Three Coulomb attractions of strengths 3, 3 and 4 between masses 1, 4 and 12

In the 3D continuum (ħ = 1), three particles with masses 1, 4 and 12 have
H = p₁²/2 + p₂²/8 + p₃²/24 − 3/r₁₂ − 3/r₁₃ − 4/r₂₃.
E is the bottom of the spectrum at zero total momentum.

Final and intermediate bounds are rounded outwards (lower ones down, upper ones up), with their coefficients rounded in the safe direction and the minima after the result to the nearest. Gaps come from the printed bounds.

1. Pairs. If the momentum k is conjugate to a separation r, then ak² − g/r is a hydrogen atom, so at least −g²/(4a). A sum of such terms is at least the sum of their minima. If each particle splits its kinetic energy equally among its pairs, they get a = 5/16, 13/48, 1/12, and E ≥ −(9/(5/16) + 9/(13/48) + 16/(1/12))/4 = −4128/65 ≥ −63.51.

2. Pairs at zero total momentum. Each of these momenta is conjugate to its pair's separation, and is squared using p₁ + p₂ + p₃ = 0:
k₁₂ = 0.9p₁ − p₂/10, k₁₂² = 0.9p₁² + p₂²/10 − 0.09p₃²
k₁₃ = 0.94p₁ − 0.06p₃, k₁₃² = 0.94p₁² − 0.0564p₂² + 0.06p₃²
k₂₃ = 0.7p₂ − 0.3p₃, k₂₃² = −0.21p₁² + 0.7p₂² + 0.3p₃²
The kinetic energy is at least 0.281k₁₂² + 0.299k₁₃² + 0.162k₂₃², term by term:
p₁²: 0.9·0.281 + 0.94·0.299 − 0.21·0.162 ≤ 1/2
p₂²: 0.1·0.281 − 0.0564·0.299 + 0.7·0.162 ≤ 1/8
p₃²: −0.09·0.281 + 0.06·0.299 + 0.3·0.162 ≤ 1/24
So E ≥ −(9/0.281 + 9/0.299 + 16/0.162)/4 ≥ −40.23.

3. Local energy. The positive ψ = exp(−2.4r₁₂ − 36r₁₃/13 − 12r₂₃) cancels every 1/r, and by Barta's inequality E is at least the least value of
Hψ/ψ = −3.6 − 54/13 − 24 − (432/65)·cos θ₁ − 7.2·cos θ₂ − (36/13)·cos θ₃,
where θᵢ is the triangle's angle at i. With unit vectors eᵢ along the opposite sides, taken round the triangle, Σ wᵢ cos θᵢ = w₁w₂w₃(Σ 1/wᵢ² − |Σ eᵢ/wᵢ|²)/2. Here that vector's length is at least 13/36 − 5/36 − 65/432 ≥ 0, so the cosine terms are largest on a line with particle 3 in the middle, where they give 7.2 + 432/65 − 36/13 = 144/13. So E ≥ −42.84.

4. A trial state. Any state's mean energy bounds E from above. Put r₁₂ = x + y, r₁₃ = x + z, r₂₃ = y + z, with volume r₁₂r₁₃r₂₃ dx dy dz. For the weight exp(−αx − βy − γz), let Π = αβγ. In units of 1/Π³, the overlap (the integral of 1) is 2(α + β + γ)(αβ + αγ + βγ) − 4Π, and the integral of 1/r₁₂ is 2α²β² + (α + β + γ)Π. By parts, ψ = e^(−F) has ⟨p²⟩ = ⟨∇²F⟩/2. Take ψ = exp(−r₁₂/2 − r₁₃ − 7r₂₃/2).
ψ² has (α, β, γ) = (3, 8, 9), Π = 216 and overlap 2·20·123 − 4·216 = 4056. 1/r₁₂ gives 2·24² + 4320 = 5472, 1/r₁₃ gives 2·27² + 4320 = 5778 and 1/r₂₃ gives 2·72² + 4320 = 14688.
Then p₁² gives (1/2)·5472 + 5778 = 8514, p₂² gives (1/2)·5472 + (7/2)·14688 = 54144 and p₃² gives 5778 + (7/2)·14688 = 57186. The kinetic energy is (1/2)·8514 + (1/8)·54144 + (1/24)·57186 = 53631/4 and the net attraction is 3·5472 + 3·5778 + 4·14688 = 92502.
Multiplying the exponents by λ gives ⟨H⟩ ≤ 3.3057λ² − 22.806λ. At λ ≈ 3.449, E ≤ −22.806²/(4·3.3057) ≤ −39.33.

Result: −40.23 ≤ E ≤ −39.33. Relative to the trial state's total binding, 39.33, the gaps are 61.5% (equal shares), 2.3% (tuned shares) and 8.9% (local energy). A large basis gives −39.37 (uncertified), 0.86 above the lower bound and 0.04 below the upper.

In the trial state at λ = 3.449, ⟨p₁²⟩ ≈ 24.970, ⟨p₂²⟩ ≈ 158.80 and ⟨p₃²⟩ ≈ 167.72. The pair terms of step 2 then average:
12: 0.281·23.258 − 3·4.6531 ≈ −7.42, against the minimum −8.01
13: 0.299·24.579 − 3·4.9133 ≈ −7.39, against the minimum −7.53
23: 0.162·156.23 − 4·12.490 ≈ −24.65, against the minimum −24.69

Second case. Three particles with masses 1, 4 and 12 have
H = p₁²/2 + p₂²/8 + p₃²/24 − 3/r₁₂ − 4/r₁₃ − 4/r₂₃.

1. Pairs. If each particle splits its kinetic energy equally among its pairs, they get a = 5/16, 13/48, 1/12, and E ≥ −(9/(5/16) + 16/(13/48) + 16/(1/12))/4 = −4548/65 ≥ −69.97.

2. Pairs at zero total momentum.
k₁₂ = 7p₁/8 − p₂/8, k₁₂² = 7p₁²/8 + p₂²/8 − 7p₃²/64
k₁₃ = 0.93p₁ − 0.07p₃, k₁₃² = 0.93p₁² − 0.0651p₂² + 0.07p₃²
k₂₃ = 0.7p₂ − 0.3p₃, k₂₃² = −0.21p₁² + 0.7p₂² + 0.3p₃²
The kinetic energy is at least 0.266k₁₂² + 0.323k₁₃² + 0.16k₂₃², term by term:
p₁²: (7/8)·0.266 + 0.93·0.323 − 0.21·0.16 ≤ 1/2
p₂²: (1/8)·0.266 − 0.0651·0.323 + 0.7·0.16 ≤ 1/8
p₃²: −(7/64)·0.266 + 0.07·0.323 + 0.3·0.16 ≤ 1/24
So E ≥ −(9/0.266 + 16/0.323 + 16/0.16)/4 ≥ −45.85.

3. Local energy. The positive ψ = exp(−2.4r₁₂ − 48r₁₃/13 − 12r₂₃) cancels every 1/r, and by Barta's inequality E is at least the least value of
Hψ/ψ = −3.6 − 96/13 − 24 − (576/65)·cos θ₁ − 7.2·cos θ₂ − (48/13)·cos θ₃,
where θᵢ is the triangle's angle at i. With unit vectors eᵢ along the opposite sides, taken round the triangle, Σ wᵢ cos θᵢ = w₁w₂w₃(Σ 1/wᵢ² − |Σ eᵢ/wᵢ|²)/2. Here that vector's length is at least 13/48 − 65/576 − 5/36 ≥ 0, so the cosine terms are largest on a line with particle 3 in the middle, where they give 576/65 + 7.2 − 48/13 = 804/65. So E ≥ −47.36.

4. A trial state. Take ψ = exp(−r₁₂/2 − r₁₃ − 3r₂₃).
ψ² has (α, β, γ) = (3, 7, 8), Π = 168 and overlap 2·18·101 − 4·168 = 2964. 1/r₁₂ gives 2·21² + 3024 = 3906, 1/r₁₃ gives 2·24² + 3024 = 4176 and 1/r₂₃ gives 2·56² + 3024 = 9296.
Then p₁² gives (1/2)·3906 + 4176 = 6129, p₂² gives (1/2)·3906 + 3·9296 = 29841 and p₃² gives 4176 + 3·9296 = 32064. The kinetic energy is (1/2)·6129 + (1/8)·29841 + (1/24)·32064 = 65045/8 and the net attraction is 3·3906 + 4·4176 + 4·9296 = 65606.
Multiplying the exponents by λ gives ⟨H⟩ ≤ 2.7432λ² − 22.134λ. At λ ≈ 4.034, E ≤ −22.134²/(4·2.7432) ≤ −44.64.

Result: −45.85 ≤ E ≤ −44.64. Relative to the trial state's total binding, 44.64, the gaps are 56.7% (equal shares), 2.7% (tuned shares) and 6.1% (local energy). A large basis gives −44.67 (uncertified).

Since ⟨k²⟩ ≥ ⟨1/r⟩², step 2 also shows that the true ground state has Σ a(⟨1/r⟩ − g/(2a))² ≤ 45.85 − 44.64 = 1.21. Hence
⟨1/r₁₂⟩ lies within √(1.21/0.266) of 3/(2·0.266), so between 3.50 and 7.78; the trial state has 5.32.
⟨1/r₁₃⟩ lies within √(1.21/0.323) of 4/(2·0.323), so between 4.25 and 8.13; the trial state has 5.68.
⟨1/r₂₃⟩ lies within √(1.21/0.16) of 4/(2·0.16), so between 9.7 and 15.3; the trial state has 12.7.

Third case. Three particles with masses 1, 4 and 12 have
H = p₁²/2 + p₂²/8 + p₃²/24 − 4/r₁₂ − 6/r₁₃ − 3/r₂₃.

1. Pairs. If each particle splits its kinetic energy equally among its pairs, they get a = 5/16, 13/48, 1/12, and E ≥ −(16/(5/16) + 36/(13/48) + 9/(1/12))/4 = −4747/65 ≥ −73.04.

2. Pairs at zero total momentum.
k₁₂ = 0.7p₁ − 0.3p₂, k₁₂² = 0.7p₁² + 0.3p₂² − 0.21p₃²
k₁₃ = 5p₁/6 − p₃/6, k₁₃² = 5p₁²/6 − 5p₂²/36 + p₃²/6
k₂₃ = 3p₂/4 − p₃/4, k₂₃² = −3p₁²/16 + 3p₂²/4 + p₃²/4
The kinetic energy is at least 0.274k₁₂² + 0.399k₁₃² + 0.13k₂₃², term by term:
p₁²: 0.7·0.274 + (5/6)·0.399 − (3/16)·0.13 ≤ 1/2
p₂²: 0.3·0.274 − (5/36)·0.399 + (3/4)·0.13 ≤ 1/8
p₃²: −0.21·0.274 + (1/6)·0.399 + (1/4)·0.13 ≤ 1/24
So E ≥ −(16/0.274 + 36/0.399 + 9/0.13)/4 ≥ −54.47.

3. Local energy. The positive ψ = exp(−3.2r₁₂ − 72r₁₃/13 − 9r₂₃) cancels every 1/r, and by Barta's inequality E is at least the least value of
Hψ/ψ = −6.4 − 216/13 − 27/2 − (1152/65)·cos θ₁ − 7.2·cos θ₂ − (54/13)·cos θ₃,
where θᵢ is the triangle's angle at i. With unit vectors eᵢ along the opposite sides, taken round the triangle, Σ wᵢ cos θᵢ = w₁w₂w₃(Σ 1/wᵢ² − |Σ eᵢ/wᵢ|²)/2. Here that vector's length is at least 13/54 − 65/1152 − 5/36 ≥ 0, so the cosine terms are largest on a line with particle 3 in the middle, where they give 1152/65 + 7.2 − 54/13 = 270/13. So E ≥ −57.29.

4. A trial state. Take ψ = exp(−r₁₂ − 2r₁₃ − 7r₂₃/2).
ψ² has (α, β, γ) = (6, 9, 11), Π = 594 and overlap 2·26·219 − 4·594 = 9012. 1/r₁₂ gives 2·54² + 15444 = 21276, 1/r₁₃ gives 2·66² + 15444 = 24156 and 1/r₂₃ gives 2·99² + 15444 = 35046.
Then p₁² gives 21276 + 2·24156 = 69588, p₂² gives 21276 + (7/2)·35046 = 143937 and p₃² gives 2·24156 + (7/2)·35046 = 170973. The kinetic energy is (1/2)·69588 + (1/8)·143937 + (1/24)·170973 = 59910 and the net attraction is 4·21276 + 6·24156 + 3·35046 = 335178.
Multiplying the exponents by λ gives ⟨H⟩ ≤ 6.6479λ² − 37.192λ. At λ ≈ 2.797, E ≤ −37.192²/(4·6.6479) ≤ −52.01.

Result: −54.47 ≤ E ≤ −52.01. Relative to the trial state's total binding, 52.01, the gaps are 40.4% (equal shares), 4.7% (tuned shares) and 10.2% (local energy). A large basis gives −52.12 (uncertified).

Since ⟨k²⟩ ≥ ⟨1/r⟩², step 2 also shows that the true ground state has Σ a(⟨1/r⟩ − g/(2a))² ≤ 54.47 − 52.01 = 2.46. Hence
⟨1/r₁₂⟩ lies within √(2.46/0.274) of 4/(2·0.274), so between 4.30 and 10.30; the trial state has 6.60.
⟨1/r₁₃⟩ lies within √(2.46/0.399) of 6/(2·0.399), so between 5.03 and 10.01; the trial state has 7.50.
⟨1/r₂₃⟩ lies within √(2.46/0.13) of 3/(2·0.13), so between 7.1 and 15.9; the trial state has 10.9.